Sharing out the kinetic energy in He₂H⁴⁺ as a bent triatomic

Nuclei 1–3, of charges 2, 2, 1, are fixed in the xy plane with R₁₂ = 3, R₂₃ = 3 and an angle of 45° at 2, which the x axis bisects. An electron in ℝ³, at distances r₁, r₂, r₃ from them, has H = −½Δ − 2/r₁ − 2/r₂ − 1/r₃ in atomic units. How well do fragments of fewer than 3 nuclei bound its ground energy E from below?

Bounds are rounded outwards (lower ones down, upper ones up). Gaps, and the percentages of them closed, come from the printed bounds.

The point group is Cs, and no two sites are equivalent. The distances are
site | to 1 | to 2 | to 3
1 | 0 | 3 | 2.30
2 | 3 | 0 | 3
3 | 2.30 | 3 | 0

If H is an average of Hamiltonians with charges on fewer sites, E is at least the average of their ground energies, since H's ground state is a trial state for each of these fragments. Single atoms do best with charge 5 each and the weights 2/5, 2/5 and 1/5, which gives E ≥ −12.5. For more sites, a search with linear programs picks weights, and charges in steps of 0.5. Pairs are certified in spheroidal coordinates.

With all pairs:
−½Δ − 2.5/r₁ − 2.5/r₂ (sites 3 apart) ≥ −3.983, weight 3/5
−½Δ − 2.5/r₁ − 2.5/r₃ (sites 2.30 apart) ≥ −4.305, weight 1/5
−½Δ − 2.5/r₂ − 2.5/r₃ (sites 3 apart) ≥ −3.983, weight 1/5
The charges add up: (3/5)(2.5) + (1/5)(2.5) = 2 on {1}; (3/5)(2.5) + (1/5)(2.5) = 2 on {2}; (1/5)(2.5) + (1/5)(2.5) = 1 on {3}. So E ≥ −(3/5)(3.983) − (1/5)(4.305) − (1/5)(3.983) ≥ −4.048.

All 3 nuclei together, with 12 Sturmian shells each, give −3.158 ≤ E ≤ −3.107 in 1.8 s. Gaps are measured from −3.107.
fragments | site sets tried | lower | gap/(−E) | previous gap closed | time
atoms | 3 | −12.5 | 302% | – | –
all pairs | 3 | −4.048 | 30% | 90% | 0.1 s

By weight, the chosen pairs are 2.86 apart, against 2.77 over all 3 pairs. Searching again without one pair takes −4.048 to −8.334 for {1,2}, −5.174 for {2,3} and −5.169 for {1,3}. The pair bound lets each fragment choose its own state, with these uncertified moments:
state | ⟨−½Δ⟩ | ⟨1/r⟩ at 1 | ⟨1/r⟩ at 2 | ⟨1/r⟩ at 3
{1,2}, charges 2.5, 2.5 | 3.01 | 1.40 | 1.40 | –
{1,3}, charges 2.5, 2.5 | 2.84 | 1.43 | – | 1.43
{2,3}, charges 2.5, 2.5 | 3.01 | – | 1.40 | 1.40
all 3 | 1.8 | 1.73 | 0.536 | 0.448
On average they pay 2.98 of kinetic energy for 7.03 of attraction, where the real state pays 1.8 for 4.9.

The nuclei repel by at least 2.871, so the −4.048 from all pairs, unlike the atoms' bound, puts this geometry above −2, the energy of He⁺ and 2 distant bare nuclei.